CH⁶⁺ at a bond length of 0.4: finding a lower bound with a short, complete proof

An electron moves around two fixed nuclei on the z axis: A, of charge 6, at z = −0.2, and B, of charge 1, at z = 0.2. Its distances are a from A and b from B. E is the ground-state energy. In atomic units, without the constant Coulomb energy between A and B,
  H = −∇²/2 + V, with V = −6/a − 1/b.
A large variational calculation gives a computed E, which guides the searches but is not used in the proofs. The task is to prove a lower bound without a basis set, and to find an upper bound.

Use the prolate spheroidal coordinates λ = 5(a + b)/2 and μ = 5(a − b)/2, and let p = λ² − μ², so that λ ≥ 1, −1 ≤ μ ≤ 1 and V = 25μ/p − 35λ/p. The lowest state is unique and has no nodes, so it is a function of λ and μ. With Δ = ∇²,
  |∇λ|² = 25(λ² − 1)/p, |∇μ|² = 25(1 − μ²)/p, ∇λ·∇μ = 0, Δλ = 50λ/p, Δμ = −50μ/p.

The local energy of φ = exp(−S) is
  W = Hφ/φ = V + ΔS/2 − |∇S|²/2.
For any state ψ of this form, integration by parts gives ⟨ψ|H − W|ψ⟩ = ∫|∇ψ − ψ∇φ/φ|²/2 ≥ 0, so E ≥ inf W (Barta's inequality). Here S must be finite inside the region. It may have cusps, but no kink across a surface, which would add a delta function to W. To be checked by hand, the proof must be short, so allow at most 20 terms in the numerator of W minus a constant, as one fraction in λ and μ. Limits are for ε → 0⁺. Proved bounds are rounded outwards, the window comes from the printed bounds, and its percentage is rounded up.

A beam search adds simple terms to S one at a time, within that limit, with constants sized from the variational calculation. At each step it keeps up to three forms of S, judged by their gap to the computed E and the length of the numerator, and in all it tries about 90. The steps below retrace the start of the winning form, and show in hindsight that all but the last fall short of the final bound. Each new term is compared with others that are picked afterwards, from those that do clearly worse, or from the best few of those that are too long for the search.

Start with S = αλ + βμ, for which
  W = −25α²(λ² − 1)/(2p) − 25β²(1 − μ²)/(2p) + 5(5α − 7)λ/p + 25(1 − β)μ/p.
A search over simple configurations finds a few that bound inf W from above.
  At λ = 1 + ε, μ = 1 (at B), εW tends to C₁ = 25α/2 − 25β/2 − 5, which must not be negative.
  At λ = 1, μ = ε − 1 (at A), εW tends to C₂ = 25α/2 + 25β/2 − 30, which must not be negative.
  At λ = 2, μ = 1 (on the axis, 0.20 from B), W is W₁ = −25α²/2 + 50α/3 − 25β/3 − 15.
So inf W ≤ W₁ + C₁/2 + 7C₂/6 = −25α²/2 + 75α/2 − 105/2 = −195/8 − 25(2α − 3)²/8. Whatever the coefficients, that is at most −24.3.

Some candidates for a term γf, with all the coefficients optimized (computed):
  f | terms in the numerator | best γ | inf W
  ln(2 − μ) | 11 | 0.56 | −20.6
  μ²/(3 + λ) | 24 | −0.38 | −21.1
  λμ² | 11 | −0.099 | −22.1
  ln(1 + μ²) | 13 | −0.15 | −21.0
  μ⁶ | 11 | −0.029 | −22.1
Another candidate within the limit, 1/(3 − μ), does better at this step. But the winning form has f = ln(2 − μ), for which Δf = (50μ/(2 − μ) − 25(1 − μ²)/(2 − μ)²)/p, so that S = αλ + βμ + γ ln(2 − μ) and
  W = −25α²(λ² − 1)/(2p) + 5(5α − 7)λ/p + 25(1 − β)μ/p + 25γμ/(p(2 − μ)) − 25γ(1 − μ²)/(2p(2 − μ)²) − 25(1 − μ²)(β − γ/(2 − μ))²/(2p).
A search over simple configurations finds a few that bound inf W from above.
  At λ = 1.5, μ = −2/3 (0.17 from A), W is W₁ = −225α²/26 − 50β²/13 + 75βγ/26 − 225γ²/416 + 270α/13 + 120β/13 − 1665γ/416 − 498/13.
  At λ = 1.5, μ = −1 (on the axis, 0.10 from A), W is W₂ = −25α²/2 + 30α + 20β − 20γ/3 − 62.
  At λ = 1.5, μ = 1 (on the axis, 0.10 from B), W is W₃ = −25α²/2 + 30α − 20β + 20γ − 22.
So inf W ≤ 76544W₁/81375 + W₂/50 + 6407W₃/162750 = −57823α²/6510 − 11776β²/3255 + 2944βγ/1085 − 552γ²/1085 + 115646α/5425 + 135008β/16275 − 16876γ/5425 − 3103606/81375, which is concave. Whatever the coefficients, that is at most −20.59.

Some candidates for a term δf, with all the coefficients optimized (computed):
  f | terms in the numerator | best δ | inf W
  λμ | 14 | no gain (meaning under about 1% of what is left to gain)
  ln(λ) | 17 | −0.030 | −20.527
  μ⁵ | 19 | −0.00058 | −20.630
  μ²/λ | 28 | 0.0080 | −20.609
  1/λ | 20 | 0.019 | −20.551
  ln(2 + μ) | 13 | −0.014 | −20.625
  λ/(2 + λ) | 31 | −0.16 | −20.507
  λ² | 17 | no gain
The winning form has f = ln(λ), for which Δf = 25(1/λ² + 1)/p, so that S = αλ + βμ + γ ln(2 − μ) + δ ln(λ).
The winning form has one more term, μ², which raises inf W to about −20.511 (computed). But no short proof is found beyond this step, so stop here.
This step's optimum has α ≈ 1.26, β ≈ 1.35, γ ≈ 0.557 and δ ≈ −0.0304. To leave room to round the coefficients, aim for E ≥ −20.53. No short proof of that is found, so settle for E ≥ −20.55.

Round the coefficients to fractions one at a time, optimizing the rest again. Repeat with larger denominators, and keep the shortest proof found. With S = 1.264λ + 1.355μ + 0.558 ln(2 − μ) − 0.03 ln(λ),
  p(V + 20.55) = 20.55λ² − 35λ + 25μ − 20.55μ²
  pΔS/2 = −0.375/λ² − 0.375 + 31.6λ − 33.875μ + 13.95μ/(2 − μ) − 6.975(1 − μ²)/(2 − μ)²
  p|∇S|²/2 = 12.5(1.264 − 0.03/λ)²(λ² − 1) + 12.5(1 − μ²)(1.355 − 0.558/(2 − μ))²
The variables separate, as p(W + 20.55) = F + G with
  F = −0.36375/λ² − 0.948/λ + 19.58495 − 2.452λ + 0.5788λ²
  G = −8.875μ − 20.55μ² + 13.95μ/(2 − μ) − 6.975(1 − μ²)/(2 − μ)² − 12.5(1 − μ²)(1.355 − 0.558/(2 − μ))²
Numerically, F is lowest near λ = 1.00, at 16.400, and G near μ = −0.75, at −16.370. As p > 0, it is enough to prove F ≥ 16.38 and G ≥ −16.38.
Clearing the denominators of F,
  N = 20000λ²(F − 16.38) = −7275 − 18960λ + 64099λ² − 49040λ³ + 11576λ⁴
Put λ = 1 + w, with w ≥ 0. Then
  N = 400 + 8422w − 13565w² − 2736w³ + 11576w⁴
Rounding each coefficient down gives N ≥ 200Q, where
  Q = 2 + 42w − 70w² − 14w³ + 55w⁴
    Its terms come closest to cancelling near w = 0.8, so try simple squares, including some that are small there, and choose among them by linear programming:
    = 42w(1 − w)² + 7w²(3 − 4w)²/3 + 2(1 − 2w²)² + w² + 29w⁴/3
Clearing the denominators of G,
  M = 80000(2 − μ)²(16.38 + G) = 52496 − 17680μ − 188521μ² + 34080μ³ + 192025μ⁴
Put μ = 2v − 1, with 0 ≤ v ≤ 1. Then
  M = 39600 − 612996v + 3445556v² − 5872160v³ + 3072400v⁴
    Its terms come closest to cancelling near v = 0.84, so try simple squares, including some that are small there, and choose among them by linear programming:
    = 1500(5 − 41v + 42v²)² + 17000v²(4 − 5v)² + 12(1 − v)(175 + 342v + 2180v²) + 1400v⁴
In the final forms, every term is a product of squares and of factors that are nonnegative in the allowed ranges, so W ≥ −20.55 everywhere, and E ≥ −20.55.

For an upper bound, try ψ = P exp(−S), with S = αλ and P a polynomial. With the parameters optimized (computed), a constant polynomial gives −15.5846. Add up to three more terms, one at a time, for as long as each closes at least 5% of the gap to the computed E and leaves the working short.
For the first of them, 10 candidates are tried. The best, and a few of those that do clearly worse, would give:
  λ²: −15.5873
  λμ²: −15.7072
  μ⁴: −15.6978
  μ: −19.4527
Keep μ.
The other nine are tried for the next term, and are listed in the same way:
  λ²: −19.4528
  μ²: −20.3977
  μ³: −19.4733
  μ⁴: −20.2016
Keep μ².
The other eight are tried for the next term, and are listed in the same way:
  λμ²: −20.3977
  μ³: −20.4770
  μ⁴: −20.3990
Keep μ³.

Take S = 5λ/4 and P = 11 − 12μ + 8μ² − 3μ³. By the variational principle E ≤ ⟨WP² + |∇P|²/2⟩/⟨P²⟩, where ⟨X⟩ is the mean of X with weight exp(−2S). Here
  W = V + ΔS/2 − |∇S|²/2 = 5(125 − 24λ + 160μ − 125λ²)/(32p)
  P² = 121 − 264μ + 320μ² − 258μ³ + 136μ⁴ − 48μ⁵ + 9μ⁶
  |∇P|²/2 = 25(144 − 384μ + 328μ² + 96μ³ − 391μ⁴ + 288μ⁵ − 81μ⁶)/(2p)
The volume element is proportional to λ² − μ², with μ from −1 to 1 and λ from 1 to ∞. Every integrand is then a polynomial times exp(−kλ), and the integrals Aₙ of λⁿ exp(−kλ) obey Aₙ = A₀ + nAₙ₋₁/k.
With the exact means, ⟨P²⟩ ≈ 234.1126 and ⟨WP² + |∇P|²/2⟩ ≈ −4793.865, which proves E ≤ −20.4767.

Together, −20.55 ≤ E ≤ −20.4767, a window of 0.0733. The continuum starts at 0, so the state is bound, and the window is at most 0.36% of its binding energy.